The best shape of cluster for the ionic Hubbard model on a two-dimensional net with four-rings, hexagons and six sites per cell at n = 1

Spin-½ electrons move on an infinite two-dimensional lattice with sites A, B, C, D, E and F in each cell. Each cell's bonds, with the far end's cell offset in brackets, are of three types:
  α: A–B, A–C, A–B(1,0), A–C(1,0)
  β: A–D, D–A(0,1)
  γ: D–E, D–F, D–E(1,0), D–F(1,0)
Coordination numbers are 6 for A and D, and 2 for B, C, E and F.

  H = −Σ_bonds t T_ij + Σ_sites [(U/2) q_i² + ε q_i],

with T_ij = Σ_σ (c†_iσ c_jσ + h.c.) and q_i = n_i − 1. Here t = 1 and U = 8; ε = 1 on A, E and F; ε = −1 on B, C and D. There is n = 1 electron per site, and e is the ground-state energy per site.

Which of these clusters of six sites gives the highest lower bound on e? Sites are named by position, so B10 is site B of cell (1,0).
  (a) A00 B00 D00 A01 D01 E01
  (b) A00 D00 E00 A01 B01 D01
  (c) D00 E00 F00 A01 B01 D01
  (d) A00 B00 D00 E00 F00 A01
  (e) A00 B00 C00 D00 E00 B10
  (f) A00 D00 B10 C10 D10 E10
  (g) A00 D00 A10 B10 D10 E10
  (h) A00 D00 A10 B10 C10 E10
  (i) A00 D00 B10 D10 E10 F10

Bounds are rounded outwards (lower ones down, upper ones up). Gaps come from the printed numbers.

Averaging a ground state over the lattice's symmetries keeps its energy and gives equivalent terms equal means. The equivalent sites are B ~ C and E ~ F. So if a cluster operator h has the same total coefficient, for each type of term, as one cell of H − μ Σ q_i, then 6e = ⟨h⟩, which is at least the lowest level λ of h over all sectors of particle number and Sᶻ. Each bound has its own best μ, and a cluster's means refer to a mixture of the lowest states of h with the right density. A cell has four α bonds, two β bonds and four γ bonds, so with the sites numbered as listed, equal weights are:
cluster | bonds | shape | weight of a bond (α, β, γ) | of a site (A, B, D, E)
(a) | α 12, β 13 34 45, γ 56 | path | 4, 2/3, 4 | 1/2, 2, 1/2, 2
(b) | α 45, β 12 24 46, γ 23 | tree | 4, 2/3, 4 | 1/2, 2, 1/2, 2
(c) | α 45, β 14 46, γ 12 13 | tree | 4, 1, 2 | 1, 2, 1/2, 1
(d) | α 12, β 13 36, γ 34 35 | tree | 4, 1, 2 | 1/2, 2, 1, 1
(e) | α 12 13 16, β 14, γ 45 | tree | 4/3, 2, 4 | 1, 2/3, 1, 2
(f) | α 13 14, β 12, γ 26 56 | tree | 2, 2, 2 | 1, 1, 1/2, 2
(g) | α 14 34, β 12 35, γ 26 56 | 6-ring | 2, 1, 2 | 1/2, 2, 1/2, 2
(h) | α 14 15 34 35, β 12, γ 26 | 4-ring, two dangling sites | 1, 2, 4 | 1/2, 1, 1, 2
(i) | α 13, β 12, γ 25 26 45 46 | 4-ring, two dangling sites | 4, 2, 1 | 1, 2, 1/2, 1

Upper bounds come from trial states. Uncorrelated sites, filled at random so as to minimize just the on-site terms, have energy 0. A Hartree–Fock state (local spins up to 0.47, hardly any net spin) gives e ≤ −0.4080. Separate strips holding 9/10 of the bonds, in matrix-product states of bond dimension 120, give e ≤ −0.4226. A gap is the distance from a lower bound to −0.4226, relative to the energy 0.4226 gained over the uncorrelated sites.

Each bound is at its best μ. N lists the particle numbers in one optimal mixture, with uncertified probabilities.
cluster | equal weights | optimized weights | gap | N | seconds
(a) | −1.6065 | −1.4350 | 240% | 5 (0.159), 6 (0.692), 7 (0.126), 8 (0.020), others (0.003) | 0.5
(b) | −1.5443 | −1.4022 | 232% | 6 | 0.4
(c) | −1.2268 | −1.1437 | 171% | 5 (0.08), 6 (0.79), 7 (0.13) | 0.3
(d) | −1.2213 | −1.1523 | 173% | 5 (0.132), 6 (0.804), 7 (0.064) | 0.2
(e) | −1.0650 | −1.0650 | 152% | 6 (0.95), 7 (0.05) | 0.2
(f) | −0.9382 | −0.9149 | 116% | 6 (0.91), 7 (0.09) | 0.3
(g) | −0.9559 | −0.9559 | 126% | 6 | 0.1
(h) | −1.0643 | −1.0447 | 147% | 5 (0.007), 6 (0.968), 7 (0.025) | 0.3
(i) | −1.0643 | −1.0447 | 147% | 5 (0.025), 6 (0.968), 7 (0.007) | 0.3

Cluster (f) is best either way. More bonds do not settle it: (g) has 6, against 5 in (f). Reweighting helps (a) most, by 0.1715.

The weights of (a), at μ = 0, round to
  h = −4 T_12 − T_13 − T_45 − 4 T_56 + 4.02 q_1² − 0.02 q_4² + 8 q_2² − 0.02 q_3² + 4.02 q_5² + 8 q_6² + 1.01 q_1 − 0.01 q_4 − 2 q_2 + 0.01 q_3 − 1.01 q_5 + 2 q_6.
With 0, 1, 2, … electrons the lowest levels are about 24.00, 12.17, 2.58, −3.16, −8.615, −8.614, −8.619, −8.614, −8.615, −3.16, 2.58, 12.17, 24.00. The proved minimum gives e ≥ −8.6187/6 ≥ −1.4365. A separate certificate, not shown, has less rounded coefficients, and its own minimum over all particle numbers gives −1.4350.

For (f), at μ = 0.81, h is the sum over rows of the coefficient times the average of the operators.
operators | equal share | mean at equal shares (uncertified) | optimized coefficient, rounded
T_ij on γ bonds, total −4:
  T_26 | 1/2 | 0.78 | −2.33
  T_56 | 1/2 | 1.12 | −1.67
q_i² on D, total 4:
  q_2² | 1/2 | 0.22 | 3.74
  q_5² | 1/2 | 0.13 | 0.26
q_i on D, total −1.81:
  q_2 | 1/2 | 0.01 | −1.42
  q_5 | 1/2 | 0.01 | −0.39
The terms that leave no choice add −4(T_13 + T_14)/2 − 2 T_12 + 4 q_1² + 8(q_3² + q_4²)/2 + 8 q_6² + 0.19 q_1 − 3.62(q_3 + q_4)/2 + 0.38 q_6.
The levels are about 28.86, 19.29, 11.02, 4.37, −1.08, −4.56, −5.489, −5.491, −4.39, −1.68, 2.70, 9.61, 19.14. The proved minimum gives e ≥ −5.4913/6 ≥ −0.9153. A separate certificate with less rounded coefficients gives −0.9149. Equal weights let ⟨T_56⟩ exceed ⟨T_26⟩ by 0.34, and the optimum brings both to about 0.99.

The gap 0.4923 of (f) splits among the terms of H by the difference of their uncertified means:
term | coefficient per site | mean in the bound | in the best trial state | part of the gap
T_ij on α bonds | −2/3 | 0.96771 | 0.51727 | 0.3003
T_ij on β bonds | −1/3 | 0.76173 | 0.23423 | 0.1758
T_ij on γ bonds | −2/3 | 0.98711 | 0.51727 | 0.3132
q_i² on A | 2/3 | 0.25900 | 0.14962 | −0.0729
q_i² on B and C | 4/3 | 0.11926 | 0.06758 | −0.0689
q_i² on D | 2/3 | 0.19796 | 0.14963 | −0.0322
q_i² on E and F | 4/3 | 0.16849 | 0.06758 | −0.1345
Four smaller terms, not listed, make up 0.0114. These approximate parts add up to 0.4922.

Two shapes can share H, each adding its own λ. Pairing (f) with (h) gives −0.8498, with (i) −0.8510, with (e) −0.8713, with (d) −0.8925, with (g) −0.9047 and with (c) −0.9127, and pairing it with (a) or (b) gains nothing at this precision.

Result: −0.8498 ≤ e ≤ −0.4226, a gap of 101%. The lower bound comes from pairing (f) with (h), by a separate certificate that is not shown. The best mean-field energy found, −0.4080, is too high by 0.0146 to 0.4418.

With U set to zero, the optimized bounds become (a) −2.9417, (b) −2.8961, (c) −2.5709, (d) −2.5645, (e) −2.4523, (f) −2.3217, (g) −2.4727, (h) −2.4920 and (i) −2.4920, so the lead is unchanged.